Casimir bounds for spins 1/2 on a centred wheel with 9 spokes

All 10 sites have spin s = 1/2. H = Σ J Sᵢ·Sⱼ over 18 bonds:
J = 1 on the path 1–2–…–10, 1–9, 1–10, 2–10, 3–10, 4–10, 5–10, 6–10, 7–10, 8–10
Bound E₀, the lowest of its 1024 energies, by splitting H into solvable pieces.

Bounds are rounded outwards (lower ones down, upper ones up). Gaps, the slack and its shares come from the printed numbers.

If H is a sum of pieces, E₀ is at least the sum of their lowest eigenvalues. S(A) sums the spins on the sites A, so S(A)² = Σ s(s+1) + 2Σ Sᵢ·Sⱼ. Two such spins of sizes a and b, coupled to c (written a ⊗ b → c), have S(A)·S(B) = [c(c+1) − a(a+1) − b(b+1)]/2. Images are under the 18 symmetries generated by (2 9)(3 8)(4 7)(5 6) and (1 2 3 4 5 6 7 8 9).

Minimizing each bond, E₀ ≥ −18×(1/2)×(1/2 + 1) = −13.5. That would need S₁₀·S(1…9) = −9×0.75 = −6.75, below its minimum −2.75.

A star is a site with some of its neighbours. A linear program shares the couplings among stars:
  0.5 S₁₀·S(1…9) ≥ −0.5×(1/2)×(9/2 + 1) = −1.375
  0.5 S₁·S(2,9,10) ≥ −0.5×(1/2)×(3/2 + 1) = −0.625 [9 images]
Pairs in several pieces get their full J: 2×0.5 = 1 on 1–2, 1–10 (and pairs equivalent by symmetry). So E₀ ≥ −1.375 − 9×0.625 = −7. No weights do better: ⟨Sᵢ·Sⱼ⟩ = −17/36 on 1–2, 1–9, 2–3, 3–4, 4–5, 5–6, 6–7, 7–8, 8–9; −11/36 on 1–10, 2–10, 3–10, 4–10, 5–10, 6–10, 7–10, 8–10, 9–10 obeys all such inequalities at this energy. But it makes S(1,2,10)² = 2.25 + 2×(−17/36 − 2×11/36) = 1/12, below its minimum 0.75.

Adding triangles:
  0.25 S₁·S(2,9) ≥ −0.25×(1/2)×(1 + 1) = −0.25 [9 images]
  0.25 S(1,2,10)² ≥ 0.25×(1/2)×(3/2) = 0.1875 [9 images]
Pairs in several pieces get their full J: 0.5 + 2×0.25 = 1 on 1–2; 2×0.5 = 1 on 1–10 (and pairs equivalent by symmetry). Subtract the squares' s(s+1) terms, 6.75×0.75 = 5.0625. So E₀ ≥ −9×0.25 + 9×0.1875 − 5.0625 = −5.625. Bicliques such as S(1,3)·S(2,10) gain nothing.

S(A)², S(B)² and S(A)·S(B) commute, so mixed pieces are solvable too, bonded or not:
  (2/5) S₁₀·S(1…9) + (71/1000) S(1…9)² is least at 1/2 ⊗ 1/2 → 0: (2/5)×(−3/4) + (71/1000)×(3/4) = −987/4000
  −(9/250) S(1,2,3)·S(5,6,7,8) + (19/1000) S(1,2,3)² + (9/1000) S(5,6,7,8)² is least at 1/2 ⊗ 1 → 3/2: −(9/250)×(1/2) + (19/1000)×(3/4) + (9/1000)×2 = 57/4000 [9 images]
  −(1/125) S(1,5)·S(3,7,8) + (1/500) S(1,5)² + (3/1000) S(3,7,8)² is least at 1 ⊗ 1/2 → 3/2: −(1/125)×(1/2) + (1/500)×2 + (3/1000)×(3/4) = 9/4000 [9 images]
  (9/25) S₁·S(2,9,10) + (3/50) S(2,9,10)² is least at 1/2 ⊗ 3/2 → 1: (9/25)×(−5/4) + (3/50)×(15/4) = −9/40 [9 images]
  −(29/250) S₁·S(3,8) + (29/1000) S(3,8)² is least at 1/2 ⊗ 1 → 3/2: −(29/250)×(1/2) + (29/1000)×2 = 0 [9 images]
  (1/500) S₁·S₂ ≥ −(1/500)×(1/2)×(1/2 + 1) = −3/2000; likewise S₁·S₉, S₂·S₃, S₃·S₄, S₄·S₅, S₅·S₆, S₆·S₇, S₇·S₈ and S₈·S₉
Pairs in several pieces get their full J: 2×9/25 + 71/500 + 2×19/500 + 3×9/500 + 3/500 + 1/500 = 1 on 1–2; 71/500 + 3/25 + 19/500 + 2×9/500 − 4×1/125 − 2×9/250 − 2×29/250 = 0 on 1–3; 71/500 + 9/500 − 2×1/125 − 4×9/250 = 0 on 1–4; 71/500 + 29/500 + 2×3/500 + 1/250 − 6×9/250 = 0 on 1–5; 2/5 + 9/25 + 2×3/25 = 1 on 1–10 (and pairs equivalent by symmetry). Subtract the squares' s(s+1) terms, (747/200)×(3/4) = 2241/800. So E₀ ≥ −987/4000 + 9×57/4000 + 9×9/4000 − 9×9/40 − 9×3/2000 − 2241/800 = −2469/500.

Any state's mean energy bounds E₀ from above. A collinear state with 2, 3, 5, 7, 9 down frustrates 1–10, 2–3, 4–10, 6–10, 8–10 and gives −13×0.25 + 5×0.25 = −2. In a coupled state Sᵢ acts as gᵢS(A) (projection theorem), with g = 1 at first. Joining A to B adds the energy K times the product S(A)·S(B), where K = Σ J gᵢgⱼ over the bonds between them:
  Align S(3,10) to 1: g = 1/2, inner bonds 1×0.25 = 0.25.
  Align S(4,6) to 1: g = 1/2.
  Align S(7,9) to 1: g = 1/2.
  S(4,6) with S₅, 1 ⊗ 1/2 → 1/2: product (0.75 − 2 − 0.75)/2 = −1, K = 2×1×(1/2) = 1, energy −1; g scales by (2 − 1)/0.75 = 4/3 and −1/3.
  S(3,10) with S(4,5,6), 1 ⊗ 1/2 → 1/2: product (0.75 − 2 − 0.75)/2 = −1, K = 3×1×(1/2)×(2/3) + 1×(−1/3)×(1/2) = 5/6, energy −5/6; g scales by (2 − 1)/0.75 = 4/3 and −1/3.
  S₁ with S(3,4,5,6,10), 1/2 ⊗ 1/2 → 1: product (2 − 0.75 − 0.75)/2 = 0.25, K = 1×(2/3) = 2/3, energy 1/6; g scales by 1/2 and 1/2.
  S(1,3,4,5,6,10) with S₂, 1 ⊗ 1/2 → 1/2: product (0.75 − 2 − 0.75)/2 = −1, K = 1×(1/2) + 2×1×(1/3) = 7/6, energy −7/6; g scales by (2 − 1)/0.75 = 4/3 and −1/3.
  S(1…6,10) with S(7,9), 1/2 ⊗ 1 → 1/2: product (0.75 − 0.75 − 2)/2 = −1, K = 1×(1/2)×(2/3) + 1×(−4/27)×(1/2) + 2×1×(4/9)×(1/2) = 19/27, energy −19/27; g scales by (0.75 − 1)/0.75 = −1/3 and 4/3.
  S(1…7,9,10) with S₈, 1/2 ⊗ 1/2 → 0: product (0 − 0.75 − 0.75)/2 = −0.75, K = 2×1×(2/3) + 1×(−4/27) = 32/27, energy −8/9.
So E₀ ≤ 0.25 − 1 − 5/6 + 1/6 − 7/6 − 19/27 − 8/9 = −451/108, with S = 0.

method | certified E₀ | relative gap to −4.5472
18 bonds | ≥ −13.5000 | 197%
+ 538 stars | ≥ −7.0000 | 54%
+ 9 triangles | ≥ −5.6250 | 24%
+ 9 bicliques | ≥ −5.6250 | 24%
46 pieces as above | ≥ −4.9380 | 8.6%
best mixed pieces found (0.1 s) | ≥ −4.9284 | 8.4%
SDP, ⟨O†O⟩ ≥ 0 for O linear in the spins (5 moments, <0.1 s) | ≥ −7.2130 | 59%
SDP, O quadratic (51 moments, <0.1 s) | ≥ −4.6358 | 1.9%
collinear | ≤ −2.0000 | 56%
coupled | ≤ −4.1759 | 8.2%
diagonalization (blocks ≤ 90, <0.1 s) | −4.5473 to −4.5472 | 0

Uncertified ⟨Sᵢ·Sⱼ⟩, averaged over images, in one of the degenerate ground states (coupled state in brackets): −0.422 (−0.381) on 1–2, −0.083 (−0.083) on 1–10. The last split's slack, −4.5472 + 4.938 = 0.3908, divides among its pieces by how far their means in that state (from unrounded correlations) exceed their minima:
piece | mean | minimum | share with images
0.36 S₁·S(2,9,10) + 0.06 S(2,9,10)² | −0.2002 | −0.225 | 57%
−0.116 S₁·S(3,8) + 0.029 S(3,8)² | 0.0090 | 0 | 21%
−0.036 S(1,2,3)·S(5,6,7,8) + 0.019 S(1,2,3)² + 0.009 S(5,6,7,8)² | 0.0213 | 57/4000 | 16%
−0.008 S(1,5)·S(3,7,8) + 0.002 S(1,5)² + 0.003 S(3,7,8)² | 0.0041 | 9/4000 | 4%
0.002 S₁·S₂ | −0.0008 | −0.0015 | 2%
0.4 S₁₀·S(1…9) + 0.071 S(1…9)² | −987/4000 | −987/4000 | 0%

Diagonalization finds S = 0 for the ground state. It puts other total spins, led by 1, above −4.1862, so at least 0.361 higher.